Moment bounds for a ligand-bridged pair of ions of spin 1 and 3/2, with an extra electron

The cluster has six orbitals and eight electrons, with model parameters in eV:
- ion A: orbitals d₁ and d₂ at ε = −3.8; U = 4, J = 0.6
- ligand L: orbital p at ε = 0; no interaction
- ion B: orbitals d₁, d₂ and d₃ at ε = −6.6; U = 4, J = 0.6
Each atom has Σ εᵢnᵢ + U Σ nᵢ↑nᵢ↓, plus Kanamori's (U − 5J/2)nᵢnⱼ − 2J Sᵢ·Sⱼ + J(c†ᵢ↑c†ᵢ↓cⱼ↓cⱼ↑ + h.c.) for each pair of its orbitals. The hopping −t Σσ (c†ᵢσ cⱼσ + h.c.) has t = 1.5 for A(d₁)–L(p) and B(d₁)–L(p).

E(S) is this finite model's lowest energy with total spin S, measured from −15.6 eV, the rounded minimum without hopping. Do high-degree operators on single atoms or bilinears between atoms give the better lower bound?

Bounds are rounded outwards (lower ones down, upper ones up). Gaps and percentages come from the printed numbers.

Writing n(s) for n electrons with spin s, the interacting atoms have these lowest energies at and near their fillings:
- A: 1(1/2) at −3.8; 2(0) at −4.2; 2(1) at −5.4; 3(1/2) at −2.4
- B: 3(1/2) at −11.4; 3(3/2) at −13.2; 4(0) at −9; 4(1) at −10.2; 5(1/2) at −5

Without hopping, a lowest state has 2(1) on A, 2(0) on L and 4(1) on B, at −5.4 − 10.2. With it, numerical eigenvectors give E(0) ≤ −1.3051, E(1) ≤ −1.3461 and E(2) ≤ −1.0980. For certified lower bounds we minimize ⟨H⟩ over symmetric moments that make ⟨X†Y⟩ positive semidefinite for X and Y in one list for the whole cluster, in a state annihilated by Σnᵢ − 8, by the total Sᶻ − S and S⁺, and by operators that lead to an impossible sector. The list always has 1, c, c† and the bilinears within each atom.

One route adds the bilinears between atoms, which gives the D, Q and G conditions. The other makes each interacting atom's density matrix positive, and adds the spin-½ parts of its cubic operators c†cc and quintic ones c†c†ccc, with adjoints, in which just one orbital, a hopping one, appears an odd number of times. For example, with A's orbitals numbered in order, the commutator of c₁↑ with that atom's energy is −3.8c₁↑ + 4n₁↓c₁↑ + 2.2n₂↑c₁↑ + 2.8n₂↓c₁↑ − 0.6S⁻₂c₁↓ + 0.6c†₁↓c₂↓c₂↑. Spin dressing adds Sᶻc↑ + S⁻c↓, with an ion's spin and another atom's hopping electron.

constraints | moments for each S | seconds | E(0) ≥ | E(1) ≥ | E(2) ≥ | gap/|E(1)|
atomic density matrices | 68, 129, 129 | 0.4 | −2.197 | −2.074 | −1.0981 | 54%
those + cubic | 100, 193, 193 | 1.2 | −1.643 | −1.593 | −1.0981 | 18%
those + cubic + quintic | 224, 441, 441 | 3.2 | −1.508 | −1.474 | −1.0981 | 9.5%
DQG | 79, 170, 170 | 0.4 | −1.3772 | −1.553 | −1.0981 | 15%
DQG + atomic density matrices | 101, 213, 213 | 1.0 | −1.3447 | −1.452 | −1.0981 | 7.9%
both routes | 241, 493, 493 | 2.4 | −1.3240 | −1.4036 | −1.0981 | 4.3%
both + spin dressing | 309, 648, 648 | 4.8 | −1.3113 | −1.3540 | −1.0981 | 0.59%

For the triplet, which hopping takes down to −1.35 eV, DQG leaves 1.6 times the gap that the atomic route does. The trial states put the singlet 41 meV above the triplet, and the table proves at least 34.8 meV. These are some uncertified optimal moments for S = 1, each rounded on its own, where a hop is Σσ (c†c + h.c.).

mean of | first row | with cubic | DQG | last row | trial state, symmetrized
electrons in A(d₁) | 1.048 | 1.148 | 1.240 | 1.025 | 0.977
electrons in A(d₂) | 1.630 | 1.579 | 1.339 | 1.871 | 1.992
electrons in L(p) | 1.580 | 1.632 | 1.770 | 1.673 | 1.669
electrons in B(d₁) | 1.283 | 1.230 | 1.149 | 1.335 | 1.362
electrons in B(d₂) | 1.230 | 1.205 | 1.251 | 1.048 | 1.000
spin squared on A | 1.153 | 0.993 | 1.203 | 0.720 | 0.608
spin squared on B | 2.351 | 2.530 | 2.550 | 2.934 | 3.067
hop A(d₁)–L(p) | 1.220 | 0.978 | 0.674 | 0.962 | 0.980
hop L(p)–B(d₁) | 1.043 | 0.916 | 0.725 | 0.836 | 0.836
spin product of A and B | −0.605 | −0.691 | −0.847 | −0.777 | −0.794

Scaling every hopping changes the comparison as follows, leaving out S = 2 (within 1 meV throughout).

S | factor | E(S) ≤ | with cubic | gap | DQG | gap
0 | 0.25 | −0.0749 | −0.1017 | 36% | −0.0953 | 27%
0 | 0.5 | −0.3103 | −0.412 | 33% | −0.3509 | 13%
0 | 2 | −4.6157 | −5.101 | 11% | −4.6727 | 1.2%
0 | 4 | −12.5755 | −13.232 | 5.2% | −12.6037 | 0.22%
1 | 0.25 | −0.0751 | −0.1082 | 44% | −0.610 | 712%
1 | 0.5 | −0.3141 | −0.416 | 32% | −0.792 | 152%
1 | 2 | −4.7064 | −4.954 | 5.3% | −4.7238 | 0.37%
1 | 4 | −12.6950 | −12.934 | 1.9% | −12.6964 | 0.011%